The ground-state spin of Mn₈ as a strip of 6 edge-sharing triangles

All 8 sites are Mn³⁺ (s = 2). H = Σ J Sᵢ·Sⱼ over 13 bonds (model values, cm⁻¹):
J = 10 on 1–3, 2–4, 3–5, 4–6, 5–7, 6–8
J = 6 on 1–2, 2–3, 3–4, 4–5, 5–6, 6–7, 7–8
Without diagonalizing, which total spin from 0 to 16 has the least energy E(S)? M is the total Sᶻ.

Bounds are rounded outwards (lower ones down, upper ones up). Differences and the percentage come from the printed bounds.

Lieb–Mattis fails on the loop 1–2–3–1, with its 3 antiferromagnetic bonds. A best collinear state turns 2, 3, 6, 7 down and frustrates 2–3, 4–5, 6–7, for an energy −408 + 2×72 = −264 and |M| = 0.

S(A) sums the spins on the sites A, and a ⊗ b → c gives the sizes of two spins and of their sum. In a coupled state Sᵢ acts as gᵢS(A) (projection theorem), with g = 1 at first. Joining A to B adds the energy K times the product S(A)·S(B), where K = Σ J gᵢgⱼ over the bonds between them:
  Align S(1,4) to 4: g = 1/2.
  Align S(3,6) to 4: g = 1/2.
  Align S(5,8) to 4: g = 1/2.
  S(1,4) with S₂, 4 ⊗ 2 → 2: product (6 − 20 − 6)/2 = −10, K = 6×(1/2) + 10×(1/2) = 8, energy −80; g scales by (20 − 10)/6 = 5/3 and −2/3.
  S(1,2,4) with S(3,6), 2 ⊗ 4 → 2: product (6 − 6 − 20)/2 = −10, K = 2×10×(1/2)×(5/6) + 6×(−2/3)×(1/2) + 6×(1/2)×(5/6) = 53/6, energy −265/3; g scales by (6 − 10)/6 = −2/3 and 5/3.
  S(1,2,3,4,6) with S₇, 2 ⊗ 2 → 4: product (20 − 6 − 6)/2 = 4, K = 6×(5/6) = 5, energy 20; g scales by 1/2 and 1/2.
  S(1,2,3,4,6,7) with S(5,8), 4 ⊗ 4 → 0: product (0 − 20 − 20)/2 = −20, K = 2×10×(5/12)×(1/2) + 6×(−5/18)×(1/2) + 6×(5/12)×(1/2) + 10×(1/2)×(1/2) + 6×(1/2)×(1/2) = 103/12, energy −515/3.
So min E ≤ −80 − 265/3 + 20 − 515/3 = −320, with S = 0. A matrix-product state certifies E(0) ≤ −330.09. Any sector with a lower bound above that is out.

Split H − 34M into solvable pieces, whose minima add up to a lower bound. M′ is a piece's own M:
  3 S₁·S₂ − 9M′ is least at 2 ⊗ 2 → 2: 3×(−3) − 9×2 = −27; likewise S₇·S₈
  2 S₁·S₃ − 4M′ is least at 2 ⊗ 2 → 1: 2×(−5) − 4×1 = −14; likewise S₆·S₈
  5 S₂·S₄ − 10M′ is least at 2 ⊗ 2 → 1: 5×(−5) − 10×1 = −35; likewise S₅·S₇
  5 S₃·S(1,5) − 12M′ is least at 2 ⊗ 4 → 2: 5×(−10) − 12×2 = −74; likewise S₆·S(4,8)
  2 S₄·S(2,6) is least at 2 ⊗ 4 → 2: 2×(−10) = −20; likewise S₅·S(3,7)
  1.5 S(1,2,3)² − 9M′ is least at spin 2: 1.5×6 − 9×2 = −9; likewise S(6,7,8)²
  1.5 S(2,3,4)² − 6M′ is least at spin 1: 1.5×2 − 6×1 = −3; likewise S(5,6,7)²
  1.5 S(3,4,5)² − 3M′ is least at spin 0: 1.5×0 − 3×0 = 0; likewise S(4,5,6)²
Bonds in several pieces get their full J: 2×3 = 6 on 1–2, 2–3, 3–4, 4–5; 5 + 3 + 2 = 10 on 1–3, 2–4, 3–5 (and bonds equivalent by symmetry). The pieces' fields total 12 + 2×9 + 4 = 34 on 1, 8; 10 + 2×9 + 6 = 34 on 2, 7; 12 + 9 + 6 + 4 + 3 = 34 on 3, 6; 12 + 10 + 6 + 2×3 = 34 on 4, 5. Subtract the squares' s(s+1) terms, 162. The sum is −2×27 − 2×14 − 2×35 − 2×74 − 2×20 − 2×9 − 2×3 − 162 = −526, so at M = S, E(S) ≥ −526 + 34S. That reaches −330.09 at S ≈ 5.76, and excludes S ≥ 6.

A moment bound minimizes ⟨H⟩ requiring only ⟨O†O⟩ ≥ 0 for spin polynomials O of a given degree (at degree 3, scalars and vectors on connected sites), and that S² acts as S(S+1) in the moments used. Optimality adds two facts about a sector's lowest state: ⟨[H, Sᵢ·Sⱼ×Sₖ]⟩ = 0, and ⟨[O, [H, O]]⟩ ≥ 0 for O = Σ c Sᵢ·Sⱼ. Certified bounds on E(S) (costs are for S = 0), with a dash where one wasn't run:
S | multiplets | degree 1 (16 moments, <0.1 s) ≥ | degree 2 (230, <0.1 s) ≥ | + optimality (230, 0.1 s) ≥ | + degree 3 (1127, 0.9 s) ≥ | trial ≤
0 | 1085 | −396.18 | −332.24 | −331.71 | −330.23 | −330.09
1 | 3080 | −394.49 | −327.96 | −327.34 | −325.70 | −325.19
2 | 4600 | −385.78 | −319.12 | – | – | –
3 | 5460 | −372.64 | −305.73 | – | – | –
4 | 5620 | −354.99 | −287.71 | – | – | –
5 | 5180 | −332.69 | −264.86 | – | – | –
The spins not listed are already excluded.

Degree 1 removes none; degree 2 removes S = 1 to 5. E(0) is enclosed to 0.14 cm⁻¹ (0.042% of 330.09). So the ground state has S = 0, as the collinear state suggests. The lowest level of another spin lies between −325.7 + 330.09 = 4.39 and −325.19 + 330.23 = 5.04 cm⁻¹ higher.

Uncertified, symmetrized ⟨Sᵢ·Sⱼ⟩ at S = 0 in the last relaxation (trial state in brackets), for one bond of each symmetry class: −4.37 (−4.38) on 1–2, −4.87 (−4.86) on 1–3, 3.08 (3.10) on 2–3, −5.18 (−5.17) on 2–4, −3.09 (−3.12) on 3–4, −4.43 (−4.44) on 3–5, 1.99 (2.02) on 4–5.